A quantum dot of 20 unit cubes in three layers

Layer 1:
· · · · ·
· A · · ·
B C D · ·
· · · · ·

Layer 2:
· E F G ·
H I J K L
· M N O ·
· P Q · ·

Layer 3:
· · · · ·
· R · · ·
· S · · ·
· · T · ·

Layers are stacked along z, with x to the right and y up the page. Bound the lowest eigenvalue λ of the continuum −∇² in the union of A to T, with ψ = 0 on its surface. How much does λ rise when one cube is removed?

Bounds, including those on each rise, are rounded outwards (lower ones down, upper ones up). Gaps and rises come from the printed bounds.

Enlarging the dot lowers λ, so the enclosing 5×4×3 box gives λ ≥ π²(1/25 + 1/16 + 1/9) ≥ 2.108. The ball of the same volume 20, with a radius just under 1.6839, lies lower too (Faber–Krahn), so λ ≥ π²/1.6839² ≥ 3.480. Along a wall-to-wall chord of length ℓ, the kinetic energy is at least π²/ℓ² per unit probability. Summed over the axis-parallel chords through a point, 1/ℓ² is 1/25 + 1/16 + 1/9 = 769/3600 in I; 1/16 + 1/9 + 1/9 = 41/144 in M; 1/16 + 1/9 + 1/4 = 61/144 in N; 1/9 + 1/9 + 1/4 = 17/36 in C; 1/16 + 1/4 + 1/4 = 9/16 in Q; 1/25 + 1/16 + 1 = 441/400 in J; and no less in A, B, D, E, F, G, H, K, L, O, P, R, S and T. So λ ≥ 769π²/3600 ≥ 2.108.

A plane section, which costs at least its own lowest level (certified separately), can replace two of the chords. Each cube then pays for its section and for the chord normal to it.

normal | sections and their lower bounds | a cheapest cube | λ ≥
x | ACEIMPRS 3.02; DFJNQT 7.65; GKO 10.96; B, H, L 19.73 | I: 3.02 + π²/25 | 3.41
y | BCDMNOS 4.29; AHIJKLR 6.52; PQT 9.58; EFG 10.96 | M: 4.29 + π²/16 | 4.90
z | EFGHIJKLMNOPQ 1.81; ABCD 8.10; RS 12.33; T 19.73 | I: 1.81 + π²/9 | 2.90

The inscribed 3×3×1 box EFGIJKMNO gives λ ≤ 11π²/9 ≤ 12.07. A better trial state mixes the normalized ground states of four boxes, each extended by zero: u₁ on EFGIJKMNO (3×3×1, level 12.07), u₂ on EFIJMNPQ (2×4×1, level 12.96), u₃ on ACIMRS (1×2×3, level 13.44) and u₄ on CDMN (2×1×2, level 14.81). Where they overlap, (∫uᵢuⱼ, ∫∇uᵢ·∇uⱼ) is (0.722, 8.37) for u₁u₂; (0.207, 0.684) for u₁u₃; (0.174, 0.812) for u₁u₄; (0.364, 1.53) for u₂u₃; (0.347, 1.94) for u₂u₄; (0.291, 1.77) for u₃u₄. These are rounded to the safe side, and ψ = 5u₁ + 9u₂ + 10u₃ + 6u₄ has ∫ψ² ≥ 476.036 and ∫|∇ψ|² ≤ 4796.41, so λ ≤ 10.08.

Hersch's method gives each shared face its own number p, and adds p∫ψ² over that face to the energy on one side and −p∫ψ² on the other, which changes nothing in total. Each cube then separates into intervals with these Robin coefficients at their ends (∞ at walls), and λ is at least the lowest cube's level. The table gives each interval's two coefficients and its ground state, with rounded constants and coordinates measured within the cube, and adds up the exact levels, each rounded down.

cube | x ends: ground state | y | z | level ≥
A | (∞, ∞): sin(πx) | (−1, ∞): (1−y) | (∞, −1.7): sinh(1.55z) | 9.86 − 2.42 = 7.44
B | (∞, −3.5): sinh(3.49x) | (∞, ∞): sin(πy) | (∞, ∞): sin(πz) | −12.21 + 9.86 + 9.86 = 7.51
C | (3.5, 0.8): sin(1.60x + 0.43) | (∞, 1): sin(2.03y) | (∞, −0.8): sin(0.759z) | 2.57 + 4.11 + 0.57 = 7.25
D | (−0.8, ∞): sin(0.759(1−x)) | (∞, ∞): sin(πy) | (∞, −1.9): sinh(1.80z) | 0.57 + 9.86 − 3.24 = 7.19
E | (∞, 1.2): sin(2.09x) | (−2.6, ∞): sinh(2.57(1−y)) | (∞, ∞): sin(πz) | 4.37 − 6.61 + 9.86 = 7.62
F | (−1.2, 1.5): sinh(1.17(1−x) + 1.0) | (−1.4, ∞): sinh(1.14(1−y)) | (∞, ∞): sin(πz) | −1.38 − 1.31 + 9.86 = 7.17
G | (−1.5, ∞): sinh(1.29(1−x)) | (−1.3, ∞): sinh(0.978(1−y)) | (∞, ∞): sin(πz) | −1.66 − 0.96 + 9.86 = 7.24
H | (∞, −3.5): sinh(3.49x) | (∞, ∞): sin(πy) | (∞, ∞): sin(πz) | −12.21 + 9.86 + 9.86 = 7.51
I | (3.5, 1.4): sin(1.77x + 0.47) | (−0.1, 2.6): sin(1.08(1−y) + 0.39) | (1.7, 2.3): cos(1.71z − 0.78) | 3.13 + 1.17 + 2.93 = 7.23
J | (−1.4, 1.4): exp(−1.4x) | (−0.9, 1.4): sinh(0.809(1−y) + 0.66) | (∞, ∞): sin(πz) | −1.96 − 0.66 + 9.86 = 7.24
K | (−1.4, 3.5): sinh(1.31(1−x) + 0.39) | (−0.9, 1.3): sinh(0.826(1−y) + 0.75) | (∞, ∞): sin(πz) | −1.72 − 0.69 + 9.86 = 7.45
L | (−3.5, ∞): sinh(3.49(1−x)) | (∞, ∞): sin(πy) | (∞, ∞): sin(πz) | −12.21 + 9.86 + 9.86 = 7.51
M | (∞, 0.7): sin(1.92x) | (2.1, 0.1): sin(1.15y + 0.50) | (0.8, 2.3): sin(1.49(1−z) + 0.57) | 3.68 + 1.33 + 2.21 = 7.22
N | (−0.7, 2.6): sin(0.221(1−x) + 0.085) | (1.6, 0.9): cos(1.41y − 0.85) | (1.9, ∞): sin(2.27(1−z)) | 0.04 + 1.99 + 5.14 = 7.17
O | (−2.6, ∞): sinh(2.57(1−x)) | (∞, 0.9): sin(1.99y) | (∞, ∞): sin(πz) | −6.61 + 3.97 + 9.86 = 7.22
P | (∞, −0.4): sin(1.26x) | (∞, −2.1): sinh(2.03y) | (∞, ∞): sin(πz) | 1.59 − 4.12 + 9.86 = 7.33
Q | (0.4, ∞): sin(1.79(1−x)) | (∞, −1.6): sinh(1.43y) | (∞, 3.5): sin(2.52z) | 3.20 − 2.04 + 6.34 = 7.50
R | (∞, ∞): sin(πx) | (0, ∞): cos(πy/2) | (−2.3, ∞): sinh(2.25(1−z)) | 9.86 + 2.46 − 5.06 = 7.26
S | (∞, ∞): sin(πx) | (∞, 0): sin(πy/2) | (−2.3, ∞): sinh(2.25(1−z)) | 9.86 + 2.46 − 5.06 = 7.26
T | (∞, ∞): sin(πx) | (∞, ∞): sin(πy) | (−3.5, ∞): sinh(3.49(1−z)) | 9.86 + 9.86 − 12.21 = 7.51

Hence λ ≥ 7.17, set by F and N, which beats the planes' 4.90. Subdividing tightens this. Each row below uses the optimal p on its grid for the lower bound, and Rayleigh–Ritz with piecewise triquadratic functions for the upper one. Graded parts grow as 1:3:5 from both ends.

parts per side | numbers p | functions | lower | upper | gap/upper | time
1 | 27 | 55 | 7.26 | 8.65 | 16% | 20 ms
2 equal | 348 | 807 | 7.48 | 8.44 | 11% | 70 ms
4 equal | 3312 | 8239 | 7.85 | 8.34 | 5.9% | 1.0 s
4 graded | 3312 | 8239 | 7.98 | 8.30 | 3.9% | 0.9 s
6 graded | 11772 | 29975 | 8.11 | 8.28 | 2.1% | 8.3 s

Removing a cube can only raise λ. The same method encloses the new level, here for seven of the cubes, favouring the well-occupied ones, beside the (uncertified) probability that each held before. Rises are measured from [8.11, 8.28].

removed | probability | lower | upper | rise
A | 3.3% | 8.86 | 9.17 | 7.0% to 14%
C, which cuts off B | 8.2% | 9.33 | 9.67 | 12% to 20%
I, which cuts off H | 23% | 10.16 | 10.54 | 22% to 30%
M | 29% | 11.43 | 11.72 | 38% to 45%
N | 17% | 10.04 | 10.42 | 21% to 29%
P | 1.6% | 8.38 | 8.71 | 1.2% to 7.4%
R | 1.8% | 8.47 | 8.78 | 2.2% to 8.3%